Temple's bound by hand for the lowest Pᵉ level of charges −3, −1, +12 with masses 1, 1, 20

Particles 1, 2 and 3 have charges −3, −1, +12 and masses 1, 1, 20, and move in continuous space. With ħ = 1,
H = p₁²/2 + p₂²/2 + p₃²/40 − 36/r₁ − 12/r₂ + 3/r₁₂,
where r₁ and r₂ are measured from particle 3 and p₃ = −p₁ − p₂.
The Pᵉ sector has L = 1 and even parity. It has no s orbitals, so its continuum starts at E∞ = −154.28571428…, the 2p energy of the pair (1, 3), whose reduced mass is about 0.9524. Enclose its lowest level E₁ with a single exponential, relative to the binding energy B = E∞ − E₁.

Bounds are rounded outwards (lower ones down, upper ones up). Gaps and the final percentages come from the printed numbers.

Removing the recoil. Particle 3's kinetic energy and a share of particle 1's attraction form a hydrogenic problem, with no s wave in this sector, so p₃²/40 − 1.71/r₁ ≥ −20 × 1.71²/8. That leaves an atom with a fixed centre:
H ≥ H′ = p₁²/2 + p₂²/2 − 34.29/r₁ − 12/r₂ + 3/r₁₂ − 7.31025

The next level. Removing the positive term 3/r₁₂ lowers the first levels to −172.2857… (2p2p), −162.2857… (2p3p) and −158.7857… (2p4p). On 2p2p and 2p3p, r₁₂ has the matrix D ≈ [0.44537, −0.14087; −0.14087, 1.0547], and by Cauchy–Schwarz 1/r₁₂ is at least the operator that is D⁻¹ on them and 0 elsewhere (Bazley's projection). Adding 3D⁻¹ to their energies gives [−165.2526, 0.9394; 0.9394, −159.3158], with eigenvalues −165.398 and −159.171. 2p4p and the higher states stay put, so, rounding down, E₂ ≥ −159.18. With no level in between, (H − E₁)(H + 159.18) ≥ 0, which is Temple's E₁ ≥ ⟨H⟩ − σ²/(−159.18 − ⟨H⟩) for a state with ⟨H⟩ < −159.18 and variance σ².

An uncorrelated function. Take φ = A exp(−17.1r₁ − 4.6r₂), with wⱼ = xⱼ + iyⱼ, A = w₁z₂ − z₁w₂ and θᵢ the angle at particle i:
Hφ/φ ≈ −164.6243 − 0.09/r₁ − 2.34/r₂ + 3/r₁₂ − 3.933 cos θ₃.
Here ⟨1/r₁⟩ = 8.55, ⟨1/r₂⟩ = 2.3, ⟨1/r₁₂⟩ ≈ 2.1658 and ⟨cos θ₃⟩ = 0, so ⟨H⟩ ≈ −164.6243 − 0.7695 − 5.3820 + 6.4974 = −164.2784, which rounds up to −164.278. Also ⟨1/r₁₂²⟩ ≈ 6.0493, ⟨1/r₁²⟩ = 97.47, ⟨1/(r₁r₁₂)⟩ ≈ 18.866, ⟨1/r₂²⟩ = 529/75, ⟨1/(r₂r₁₂)⟩ ≈ 6.2766, ⟨cos² θ₃⟩ = 0.2 and ⟨cos θ₃/r₁₂⟩ ≈ 0.15149. The covariances of 1/r₁, 1/r₂, 1/r₁₂ and cos θ₃ are
[24.368, 0, 0.34841, 0; 0, 1.7633, 1.2953, 0; 0.34841, 1.2953, 1.3586, 0.15149; 0, 0, 0.15149, 0.20000].
Weighted by the coefficients in Hφ/φ, the diagonal gives 0.20 + 9.66 + 12.23 + 3.09 and the cross terms −21.95, so σ² ≈ 3.23. Subtracting 3.23/5.098 gives −164.912 ≤ E₁ ≤ −164.278.

A correlated function. Take φ = A exp(−17.1r₁ − 4.6r₂ − 0.05r₁₂):
Hφ/φ ≈ −164.6268 − 0.09/r₁ − 2.34/r₂ + 3.2/r₁₂ − 0.855 cos θ₁ − 0.23 cos θ₂ − 3.933 cos θ₃.
Here ⟨1/r₁⟩ ≈ 8.5563, ⟨1/r₂⟩ ≈ 2.3235, ⟨1/r₁₂⟩ ≈ 2.1884, ⟨cos θ₁⟩ ≈ 0.25303, ⟨cos θ₂⟩ ≈ 0.94060 and ⟨cos θ₃⟩ ≈ 0.0027503, so ⟨H⟩ ≈ −164.6268 − 0.7701 − 5.4370 + 7.0029 − 0.2163 − 0.2163 − 0.0108 = −164.2744, which rounds up to −164.274. The covariances of 1/r₁, 1/r₂, 1/r₁₂, cos θ₁, cos θ₂ and cos θ₃ are
[24.39, 0.003853, 0.3545, −0.4050, 0.1541, −0.004402; 0.003853, 1.797, 1.318, 0.1541, −0.08280, −2.421e-4; 0.3545, 1.318, 1.387, −0.01838, −0.06834, 0.1541; −0.4050, 0.1541, −0.01838, 0.1889, −0.007993, −0.1761; 0.1541, −0.08280, −0.06834, −0.007993, 0.01015, −0.009684; −0.004402, −2.421e-4, 0.1541, −0.1761, −0.009684, 0.2001].
Weighted by the coefficients in Hφ/φ, the diagonal gives 0.20 + 9.84 + 14.20 + 0.14 + 0.0005 + 3.10 and the cross terms −24.36, so σ² ≈ 3.12. Subtracting 3.12/5.094 gives −164.887 ≤ E₁ ≤ −164.274.

For scale, a separate calculation with 91 Hylleraas terms gives −164.30053 ≤ E₁ ≤ −164.30022, whose upper end gives B ≈ 10.0. These are several choices of exp(−αr₁ − βr₂ + γr₁₂), some tuned on a coarse grid:
choice | α, β, γ | E₁ ≤ | σ² | E₁ ≥ | gap/B
hydrogenic | 120/7, 40/7, 0 | −163.568 | 15.86 | −167.19 | 0.36
tuned for ⟨H⟩ at γ = 0 | 17.1, 4.6, 0 | −164.278 | 3.23 | −164.912 | 0.063
tuned for Temple at γ = 0 | 17.1, 4.6, 0 | −164.278 | 3.23 | −164.912 | 0.063
tuned for ⟨H⟩ | 17.1, 4.4, −0.1 | −164.283 | 3.303 | −164.931 | 0.065
tuned for Temple | 17.1, 4.6, −0.05 | −164.274 | 3.12 | −164.887 | 0.061
exact cusps | 120/7, 40/7, 0.75 | −163.790 | 55.7 | −175.9 | 1.2

One more term, ψ = (1 + t f) A exp(−17.1r₁ − 4.6r₂ − 0.05r₁₂), with t chosen for the lower bound:
f | t | E₁ ≤ | σ² | E₁ ≥ | gap/B
r₁₂² | −0.042 | −164.2666 | 2.97 | −164.851 | 0.058
r₁r₂ cos θ₃ | 0.11 | −164.276 | 2.80 | −164.826 | 0.055
(r₁ − r₂)² | 0.039 | −164.279 | 2.93 | −164.854 | 0.058
r₂² | 0.68 | −164.177 | 2.97 | −164.772 | 0.060
The table leaves out f = r₁₂, r₁r₂, r₁, r₂ and (r₁₂ − r₂), each of which removes under 3% of the lower bound's error. For f = r₂², in Lehmann's form, E₁ ≥ −159.18 + ‖(H + 159.18)ψ‖²/⟨ψ|H + 159.18|ψ⟩ ≈ −159.18 − (29.07 + 19.13t + 4.244t²)/(5.095 + 3.729t + 0.5310t²), which at t = 0.68 is at least −164.772.

Measured from −164.30022, that function's upper bound is 1.2% of B higher and its lower bound 4.7% lower, against 80% without repulsion. Bazley's small matrix itself gives E₁ ≥ −165.40, which is 11% lower.